He⁺ in a spherical cavity with a harmonic potential: Temple and Lehmann bounds

In atomic units, H = −½∇² − 2/r + 0.00125r² acts in the 3D continuum region r < 8, with ψ = 0 at r = 8. Enclose E, the second level with ℓ = 2. Levels are counted within that sector.

Bounds, including intermediate ones, are rounded outwards (lower ones down, upper ones up). Gaps and percentages come from the printed numbers.

If E < ρ ≤ E₃, the third level, then (H − E)(H − ρ) ≥ 0. That gives Temple's E ≥ ⟨H⟩ − variance/(ρ − ⟨H⟩) whenever ⟨H⟩ < ρ. The term 0.00125r² is at least 0. Removing the wall at r = 8 lowers every level, to the Coulomb level n = 2 + 3 = 5, so E₃ ≥ −2²/(2·5²) = −0.08000. A share 0.43 of the kinetic energy holds −2/r above its level n = 3, −(2/9)/0.43. The other 0.57 sees the empty cavity, whose third level exceeds 1.186, so E₃ ≥ 0.57·1.186 − (2/9)/0.43 ≥ 0.1592. The tangent 2/r ≤ (75/32)/r² + 32/75 turns the empty cavity's Bessel order 5/2 into 5/4. That function's third positive zero exceeds 10.54, so E₃ ≥ 10.54²/128 − 32/75 ≥ 0.4412. Rounding down, take ρ = 0.44.

Put r = 8x and write the radial function as r² f(x). On 0 < x < 1,
  Hf = [−25x f″ − 150f′ − (800 − 256x³)f]/(3200x).
The measure is x⁶ dx, and f needs f(1) = 0. The first four basis functions are
  f₁ = 1 − x,  Hf₁ = −(13/64)/x + 1/4 + (2/25)x² − (2/25)x³
  f₂ = x − x²,  Hf₂ = −(3/64)/x − 9/64 + (1/4)x + (2/25)x³ − (2/25)x⁴
  f₃ = x² − x³,  Hf₃ = −7/64 − (1/16)x + (1/4)x² + (2/25)x⁴ − (2/25)x⁵
  f₄ = x³ − x⁴,  Hf₄ = −(3/16)x + (1/32)x² + (1/4)x³ + (2/25)x⁵ − (2/25)x⁶
i, j | ⟨fᵢ, fⱼ⟩ | ⟨fᵢ, Hfⱼ⟩ | ⟨Hfᵢ, Hfⱼ⟩
1, 1 | 1/252 | −2333/11088000 | ≈2.53955983e-4
1, 2 | 1/360 | −1499/44352000 | ≈2.59486629e-4
2, 2 | 1/495 | 4661/57657600 | ≈2.88782372e-4
1, 3 | 1/495 | 821/16473600 | ≈2.71143652e-4
2, 3 | 1/660 | 1697/12812800 | ≈3.17221156e-4
3, 3 | 1/858 | 24373/144144000 | ≈3.58664974e-4
1, 4 | 1/660 | 2567/28828800 | ≈2.83400105e-4
2, 4 | 1/858 | 3683/24024000 | ≈3.41900868e-4
3, 4 | 1/1092 | 2921/16016000 | ≈3.93814867e-4
4, 4 | 1/1365 | 52469/272272000 | ≈4.38044385e-4

The 2×2 secular equation ε² − 0.277723ε − 0.0603791 ≈ 0 has roots −0.14338 and 0.42111 (rounded up), so E ≤ 0.42111. Lehmann's vector, which maximizes the Temple bound, is near
  f = 2f₁ − f₂ = 2 − 3x + x²,
  Hf = −(23/64)/x + 41/64 − (1/4)x + (4/25)x² − (6/25)x³ + (2/25)x⁴,
with ⟨H⟩ ≈ −0.09224 and variance 0.03081. Subtracting 0.03081/0.5322 ≈ 0.05789 gives E ≥ −0.1502.
The 3×3 secular equation ε³ − 1.24023ε² − 0.0243395ε + 0.0356337 ≈ 0 has roots −0.16795, 0.17158 and 1.2367 (rounded up), so E ≤ 0.17158. Lehmann's vector is near
  f = 9f₁ − 24f₂ + 14f₃ = 9 − 33x + 38x² − 14x³,
  Hf = −(45/64)/x + 131/32 − (55/8)x + (211/50)x² − (66/25)x³ + (76/25)x⁴ − (28/25)x⁵,
with ⟨H⟩ = 2947/15900 ≈ 0.185 and variance 0.02566. Subtracting 0.02566/0.255 ≈ 0.101 gives E ≥ 0.084.
The 4×4 secular equation ε⁴ − 3.12567ε³ + 1.50954ε² + 0.130842ε − 0.0394175 ≈ 0 has roots −0.17270, 0.13923, 0.65453 and 2.5047 (rounded up), so E ≤ 0.13923. Lehmann's vector is near
  f = 25f₁ − 89f₂ + 98f₃ − 35f₄ = 25 − 114x + 187x² − 133x³ + 35x⁴,
  Hf = −(29/32)/x + 515/64 − (349/16)x + (813/32)x² − (1787/100)x³ + (374/25)x⁴ − (266/25)x⁵ + (14/5)x⁶,
with ⟨H⟩ ≈ 0.14305 and variance 0.003434. Subtracting 0.003434/0.2970 ≈ 0.01156 gives E ≥ 0.1314.

More polynomials close the gap, which is given relative to Δ = E₃ − E ≈ 0.475:
functions | Ritz upper | Temple with Ritz's vector | Lehmann lower | gap/Δ | seconds
2 | 0.43 | −25.83 | −0.15 | 1.2 | 0.003
3 | 0.172 | −0.134 | 0.088 | 0.18 | 0.003
4 | 0.1393 | 0.1081 | 0.1324 | 0.015 | 0.004
5 | 0.137478 | 0.137218 | 0.137404 | 1.6e-4 | 0.006
7 | 0.13747203 | 0.13747127 | 0.13747179 | 5.1e-7 | 0.01
9 | 0.13747201814 | 0.13747201639 | 0.13747201755 | 1.2e-9 | 0.01

The lower bound that each floor gives, with four functions (the last is min Hψ/ψ for a polynomial with two nodes):
floor | ρ | Lehmann
free atom | −0.08 | no bound
shared kinetic energy | 0.1592 | −0.00595
inverse-square tangent | 0.4412 | 0.13249
local energy | 0.612 | 0.13718
At ρ = 0.44, raising the lower bound from 0.1324 to 0.13747201755 closes 74% of the 4-function gap.

Local-energy bounds on the lowest level at four values of ℓ:
ℓ | lower | upper
0 | −1.99907 | −1.99906
1 | −0.49058 | −0.49057
2 | −0.17324 | −0.17323
3 | 0.01569 | 0.01570
So E lies above the lowest levels of ℓ = 0, 1, 2 and 3.